Quantum energy of scalar vibrations on the martini lattice at T = 1/8

The infinite martini lattice has sites A, B, C and D in each cell (r₁,r₂). The bonds are A–B, A–C, A–D(0,−1), B–C, B–D(−1,0), C–D and their translates, where a bare letter means cell 0. Each site has one displacement u, with mass 1. Bonds have energy ½κ(u − u′)², with κ = 1 on every bond. With ħ and Boltzmann's constant 1, bound W, the excess of the quantum over the classical mean energy per mode.

Bounds are rounded outwards (lower ones down, upper ones up), and the gaps between them come from the printed numbers.

W is the mean of g = T(y coth y − 1), y = 4√x, over the eigenvalues x = ω² of D, the matrix of force constants. As a sum of 2Tx/(x + ν²) over Matsubara frequencies ν, g(x) has derivatives of alternating sign. The largest absolute row sum of D is 6, so x ≤ 6.

Summing the squares in a row of Dᵏ gives the diagonal of D²ᵏ.
At A, B and C, D²: 3² + 3×1² = 12; D⁴: 12² + 6² + 2×5² + 4×1² = 234; D⁶: 52² + 32² + 2×23² + 2×9² + 2×8² + 8×1² = 5084; D⁸: 234² + 166² + 2×106² + 2×61² + 2×49² + 8×11² + 12×1² = 118008.
At D, D²: 3² + 3×1² = 12; D⁴: 12² + 3×6² + 6×1² = 258; D⁶: 54² + 3×32² + 6×8² + 6×1² = 6378; D⁸: 258² + 3×166² + 6×49² + 6×11² + 12×1² = 164376.

For k = 0, 1, …, the moments mₖ = ⟨xᵏ⟩ begin 1, 3, 12, 105/2, 240, 1128, 10815/2, 26316. The means of (6 − x)xᵏ begin 3, 6, 39/2, 75, 312, 2721/2.

A Gauss, Radau or Lobatto rule replaces the spectrum by a few weighted nodes with the same moments up to order K, fixing none, one or both ends of x's range as nodes. The others are the roots of a polynomial that is orthogonal under the weight which vanishes at those ends. The rule integrates a Hermite interpolant of g, whose remainder has one sign, so rules with a node at 0 give lower bounds and the others upper bounds.
K = 1: Lobatto gives (1/2) g(0) + (1/2) g(6), so W ≥ 0.549.
   Gauss gives g(3), so W ≤ 0.742.
K = 2: Radau gives (1/4) g(0) + (3/4) g(4), so W ≥ 0.656.
   Radau gives (3/4) g(2) + (1/4) g(6) ≈ 0.437 + 0.275, so W ≤ 0.712.
K = 3: Lobatto gives (5/26) g(0) + (96/143) g(13/4) + (3/22) g(6) ≈ 0 + 0.521 + 0.150, so W ≥ 0.671.
   Gauss, from the roots of 2x² − 11x + 9, gives (3/7) g(1) + (4/7) g(9/2) ≈ 0.161 + 0.535, so W ≤ 0.696.
K = 4: Radau, from the roots of 6x² − 40x + 55, gives (7/55) g(0) + 0.403766 g((20 − √70)/6) + 0.46896 g((20 + √70)/6) ≈ 0 + 0.2306 + 0.4512, so W ≥ 0.681.
   Radau, from the roots of 10x² − 48x + 31, gives 0.35708 g((24 − √266)/10) + 0.57496 g((24 + √266)/10) + (7/103) g(6) ≈ 0.1122 + 0.5053 + 0.0747, so W ≤ 0.693.
K = 5: Lobatto, from the roots of 31x² − 182x + 204, gives (83/816) g(0) + 0.3452 g((91 − √1957)/31) + 0.512518 g((91 + √1957)/31) + (37/912) g(6) ≈ 0 + 0.16886 + 0.47117 + 0.04462, so W ≥ 0.6846.
   Gauss, from the roots of 14x³ − 118x² + 264x − 111, gives 0.2756 g(0.5443) + 0.36516 g(2.955) + 0.35928 g(4.929) ≈ 0.0678 + 0.2682 + 0.3539, so W ≤ 0.6899.
K = 6: Radau, from the roots of 37x³ − 350x² + 952x − 643, gives (89/1286) g(0) + 0.274418 g(1.01110) + 0.35912 g(3.4142) + 0.29726 g(5.0342) ≈ 0 + 0.10375 + 0.28689 + 0.29632, so W ≥ 0.6869.
   Radau, from the roots of 83x³ − 636x² + 1260x − 461, gives 0.245893 g(0.470942) + 0.30923 g(2.5299) + 0.423994 g(4.66184) + (89/4262) g(6) ≈ 0.05434 + 0.20727 + 0.40473 + 0.02297, so W ≤ 0.6894.

Gaps are relative to the last row's midpoint, W ≈ 0.688, and some odd K are skipped.
K | W ≥ | W ≤ | gap/W
6 | 0.6869 | 0.6894 | 0.36%
7 | 0.6875 | 0.6888 | 0.19%
8 | 0.68818 | 0.68868 | 0.073%
10 | 0.68831 | 0.68845 | 0.020%
12 | 0.688370 | 0.688403 | 0.0048%
14 | 0.6883854 | 0.6883931 | 0.0011%
16 | 0.6883874 | 0.6883894 | 0.00029%
18 | 0.68838817 | 0.68838868 | 7.4×10⁻⁵%
These rules and 20 exact moments took 0.1 s. The Wigner–Kirkwood series begins 2 − 128/15 + 512/9 − 131072/315 ≈ −365.7, with growing terms. At K = 8, knowing only x ≤ 12 gives W ≤ 0.68874, and having no ceiling W ≤ 0.68878, which multiply the gap by 1.1 and 1.2.

Taking diagonal elements on B alone, with moments 1, 3, 12, 52, 234, 1080, …, bounds its kinetic energy per coordinate: 0.40595030 ≤ ⟨p²/2m⟩ ≤ 0.40595054, where classically it is 1/16.